Glauber dynamics of the Blume–Capel model on the honeycomb bilayer

Every site of the honeycomb bilayer (each site has 3 in-plane bonds and 1 interlayer bond) has a spin +, 0 or −. A configuration's weight has a factor 4/3 per in-plane bond that is ++ or −− (its inverse if +−), 5/6 per interlayer bond that is ++ or −− (its inverse if +−) and 1/2 per nonzero spin. At rate 1 each site is redrawn given the rest. Bound the generator's least nonzero decay rate Δ, for all large periodic systems whose sides are multiples of 6 cells.

All bounds and ranges are rounded outwards (lower limits down, upper ones up). The percentage width comes from the printed bounds.

Dobrushin's bound. A one-site difference between two coupled copies heals at rate 1. It spreads to a neighbour no faster than its influence, the total variation by which it changes that neighbour's law. So Δ ≥ 1 − Σ influence. Throughout, outside neighbours are treated as independent, even if shared or adjacent, which only adds cases. A site's law, as one neighbour (the partner) changes, with one row for each value of its odds, up to symmetry:
other neighbours | odds +:0:− without the partner | odds if the partner is +, 0, − | influence (decimals rounded up)
in-plane bond:
in-plane +−, interlayer 0 | 1:2:1 | 16:24:9, 1:2:1, 9:24:16 | 1/7
in-plane +−, interlayer + | 25:60:36 | 100:180:81, 25:60:36, 25:80:64 | 0.1544
in-plane +0, interlayer − | 64:80:25 | 1024:960:225, 64:80:25, 36:60:25 | 0.1661
in-plane +0, interlayer 0 | 16:24:9 | 256:288:81, 16:24:9, 1:2:1 | 399/2500
in-plane +0, interlayer + | 100:180:81 | 1600:2160:729, 100:180:81, 25:60:36 | 0.1499
in-plane ++, interlayer − | 1024:960:225 | 16384:11520:2025, 1024:960:225, 64:80:25 | 0.1688
in-plane ++, interlayer 0 | 256:288:81 | 4096:3456:729, 256:288:81, 16:24:9 | 1392/8281
in-plane ++, interlayer + | 1600:2160:729 | 25600:25920:6561, 1600:2160:729, 100:180:81 | 0.1638
interlayer bond:
in-plane +0− | 1:2:1 | 25:60:36, 1:2:1, 36:60:25 | 1/11
in-plane ++− | 16:24:9 | 100:180:81, 16:24:9, 64:80:25 | 0.1017
in-plane ++0 | 256:288:81 | 1600:2160:729, 256:288:81, 1024:960:225 | 0.1072
in-plane +++ | 4096:3456:729 | 25600:25920:6561, 4096:3456:729, 16384:11520:2025 | 0.1067
With the largest influences rounded up, 1 − (3·0.1688 + 1·0.1072) gives Δ ≥ 0.3864.

Pairs. Minus the generator is a sum H of projectors hₓ = 1 − (conditional average over site x), which commute unless adjacent, so H² ≥ H + Σ{h,h′} over bonds. Also {h,h′} ≥ −c(h + h′), with c the two sites' maximal correlation given the rest. The largest distinct values:
bond | their odds without each other | joint weights | c²
in-plane | 100:180:81, 100:180:81 | [[40000,54000,18225], [54000,97200,43740], [18225,43740,26244]] | 0.0203
in-plane | 100:180:81, 1:2:1 | [[1600,2400,900], [2160,4320,2160], [729,1944,1296]] | 0.0204
in-plane | 100:180:81, 81:180:100 | [[14400,24000,10000], [19440,43200,24000], [6561,19440,14400]] | 0.0203
in-plane | 1:2:1, 1:2:1 | [[16,24,9], [24,48,24], [9,24,16]] | 1/49
interlayer | 16:24:9, 16:24:9 | [[6400,11520,5184], [11520,17280,6480], [5184,6480,2025]] | 0.00796
interlayer | 16:24:9, 1:2:1 | [[400,960,576], [720,1440,720], [324,540,225]] | 0.00810
interlayer | 16:24:9, 9:24:16 | [[100,320,256], [180,480,320], [81,180,100]] | 0.00790
interlayer | 1:2:1, 1:2:1 | [[25,60,36], [60,120,60], [36,60,25]] | 1/121
So c ≤ 1/7 on in-plane bonds and 1/11 on interlayer bonds. Then 1 − (3·1/7 + 1·1/11) gives Δ ≥ 37/77.

Clusters. A semidefinite program shares the products in H² among the bonds and the connected sets of k sites, so that each set's Σb{h,h′} + Σah is ≥ 0 for every boundary. Then Δ ≥ 1 − Σa, summed over the sets that contain a site.
k | shapes | boundary cases | Δ ≥ (each a constant) | Δ ≥ (each a depends on the neighbours) | unknowns in the latter | seconds
2 | 2 | 148 | 0.480 | 0.489 | 66 | 0.3
3 | 2 | 1753 | 0.483 | 0.492 | 281 | 45
Without the positive products of non-neighbours, k = 3 gives 0.492.

Upper bound. Δ ≤ ⟨H²⟩/⟨H⟩ for any test function. Take Σεₓuₓ, with u = 1, 0, −1 on +, 0, − and ε changing sign across interlayer bonds only. With dₓ = hₓuₓ, the ratio is 1 + 2Σ_bonds Re(ε*ε′)⟨dd′⟩/Σ_sites |ε|²⟨d²⟩. Each average lies between its extremes over all boundary conditions of a surrounding patch:
patch | ⟨d²⟩ | ⟨dd′⟩ in-plane | ⟨dd′⟩ interlayer | Δ ≤
8 sites (0.2 s) | 0.473 to 0.484 | −0.0676 to −0.0647 | 0.041 to 0.0427 | 0.515
10 sites (0.2 s) | 0.476 to 0.483 | −0.0675 to −0.0652 | 0.0413 to 0.0427 | 0.510
Per cell, the last is 1 + (−12·0.0652 − 4·0.0413)/(4·0.483). So 0.492 ≤ Δ ≤ 0.510, a width of 3.5% of the upper bound.